Moment hierarchy for a compass-type model on the J₁–J₂–J₃ triangular lattice, K = (1, 0.2, 1)

Spins 1/2 with Pauli matrices σ = (X, Y, Z) sit on the infinite J₁–J₂–J₃ triangular lattice. Its 2D cell has three sites (A1 to A3), and A2(−1,0) is A2 shifted by (−1,0) cells. Each cell's 27 bonds form three symmetry classes:
class 1, K₁ = 1: x-bonds A1–A2, A1–A3, A2–A3; y-bonds A1–A2(−1,0), A1–A3(−1,1), A2–A3(0,1); z-bonds A1–A2(−1,1), A1–A3(0,1), A2–A3(1,0) (first neighbours, making a connected net)
class 2, K₂ = 0.2: x-bonds A1–A1(0,1), A2–A2(1,−1), A3–A3(1,0); y-bonds A1–A1(1,−1), A2–A2(1,0), A3–A3(0,1); z-bonds A1–A1(1,0), A2–A2(0,1), A3–A3(1,−1) (second neighbours, making separate nets)
class 3, K₃ = 1: x-bonds A1–A2(0,1), A1–A3(1,0), A2–A3(1,−1); y-bonds A1–A2(0,−1), A1–A3(−1,0), A2–A3(−1,1); z-bonds A1–A2(−2,1), A1–A3(−1,2), A2–A3(1,1) (third neighbours, making separate nets)
H = Σ K σᵞᵢσᵞⱼ counts each bond once. Here γ is the bond's own axis. Bound the ground-state energy per site, e.

Bounds and proved ranges are rounded outwards (lower ends down, upper ends up), and a tiny safety margin can shift even round values. Gaps and percentages come from the printed numbers.

Let k₁, k₂, k₃ be the means of ⟨σᵞσᵞ⟩ over each class. Then e = 3k₁ + 0.6 k₂ + 3k₃. A symmetry that permutes the bonds' axes permutes X, Y and Z with them, by a rotation that includes time reversal if the permutation is odd. A site's half of its bonds splits by axis into anticommuting sums, with norms (2.2, 2.2, 2.2) at A1. Their squares add, so e ≥ −√(2.2² + 2.2² + 2.2²) ≥ −3.8106.

Any state bounds e from above. These repeat a unit along the given cell vectors, perhaps with commuting or disjoint gates on top, so that interval arithmetic can evaluate them on the infinite lattice.
optimized unit | repeated by | e ≤
nine unentangled spins | (1,1) (1,−2) | −1.0837
nine spins with 81 commuting gates exp(−iθSᶻSᶻ), one a bond, in local axes | (1,1) (1,−2) | −1.2981
one 15-site cluster | (2,−3) (1,1) | −1.2440
one 16-site and one 2-site cluster joined by four 4-site and one 2-site gate | (3,−3) (1,1) | −1.2947

The matrix ⟨P†Q⟩ over any list of operators is positive semidefinite in every state. A ground state averaged over symmetries keeps its energy, so entries can be equated under translations and 9 point operations, and many vanish or coincide by spin symmetries and time reversal. Optimizing over the remaining entries, or moments, is a semidefinite program, whose dual certificate is verified in interval arithmetic. The list is centred on A1, with 1 included, and reach is the sum of an operator's sites' distances from the centre, in bonds. For example, with A1, A2, A2(−1,0), A3(0,1) as sites 0 to 3, the matrix's real part includes
P \ Q | X₀ | X₁ | iY₀Z₃ | iZ₀Y₂
X₀ | 1 | k₁ | −k₁ | k₁
X₁ | k₁ | 1 | 0 | 0
iY₀Z₃ | −k₁ | 0 | 1 | 0
iZ₀Y₂ | k₁ | 0 | 0 | 1

rung | operators added (how many) | moments | e ≥ | relative gap to −1.2981 | uncertified k₁, k₂, k₃ | seconds
1 | X, Y, Z to reach 1 (57); H's own bond strings to reach 1 (18) | 30 | −2.2001 | 69% | −0.33, −0.33, −0.33 | <0.1
2 | X, Y, Z to reach 3 (381); H's own bond strings to reach 2 (99) | 632 | −2.0958 | 61% | −0.32, −0.26, −0.33 | 1
3 | other Pauli strings on bonds to reach 1 (144) | 1286 | −1.6493 | 27% | −0.27, −0.05, −0.27 | 2
4 | X, Y, Z to reach 4 (651) | 1460 | −1.6488 | 27% | −0.27, −0.05, −0.27 | 7

Starting from rung 3's −1.6493, each group of operators is either dropped or extended by one shell, and the extensions' gains were used to choose rung 4:
operators | e ≥ if dropped | next reach (how many) | moments | e ≥ if extended
X, Y, Z | −1.7732 | 4 (651) | 1460 | −1.6488
H's own bond strings | −1.6493 | 3 (243) | 3140 | −1.6493
other Pauli strings on bonds | −2.0958 | not run | – | –
Dropping other Pauli strings on bonds costs most, 0.4465 or 127% of that rung's gap. Of the extensions that were run, that of X, Y, Z gains most, 0.0005 or 0.14% of that rung's gap.

Rung 4 raises the −3.8106 found by hand to −1.6488, with a separate certificate that isn't printed. So −1.6488 ≤ e ≤ −1.2981, which is 0.2144 to 0.5651 below the unentangled state's −1.0837. Minimizing and maximizing a mean under rung 3 and e ≤ −1.2981 bounds it too.
symmetry-averaged mean | rung 4, uncertified | best trial state | proved range
k₁ | −0.268 | −0.206 | −0.330 to −0.079
k₂ | −0.051 | −0.113 | −0.346 to 0.341
k₃ | −0.271 | −0.205 | −0.330 to −0.086

At other values of K₃, rung 3 and a state with commuting gates, its repeating unit and angles chosen afresh for each row, give these bounds, beside the rung's uncertified means:
K₃ | e ≥ | e ≤ | relative gap | k₁ | k₂ | k₃
0.25 | −1.1156 | −0.8868 | 26% | −0.31 | −0.13 | −0.16
0.5 | −1.2680 | −1.0077 | 26% | −0.29 | −0.09 | −0.23
0.75 | −1.4512 | −1.1476 | 26% | −0.28 | −0.07 | −0.26
1.25 | −1.8567 | −1.4544 | 28% | −0.26 | −0.04 | −0.28
1.5 | −2.0704 | −1.6152 | 28% | −0.25 | −0.03 | −0.29
2 | −2.5112 | −1.9464 | 29% | −0.24 | −0.02 | −0.30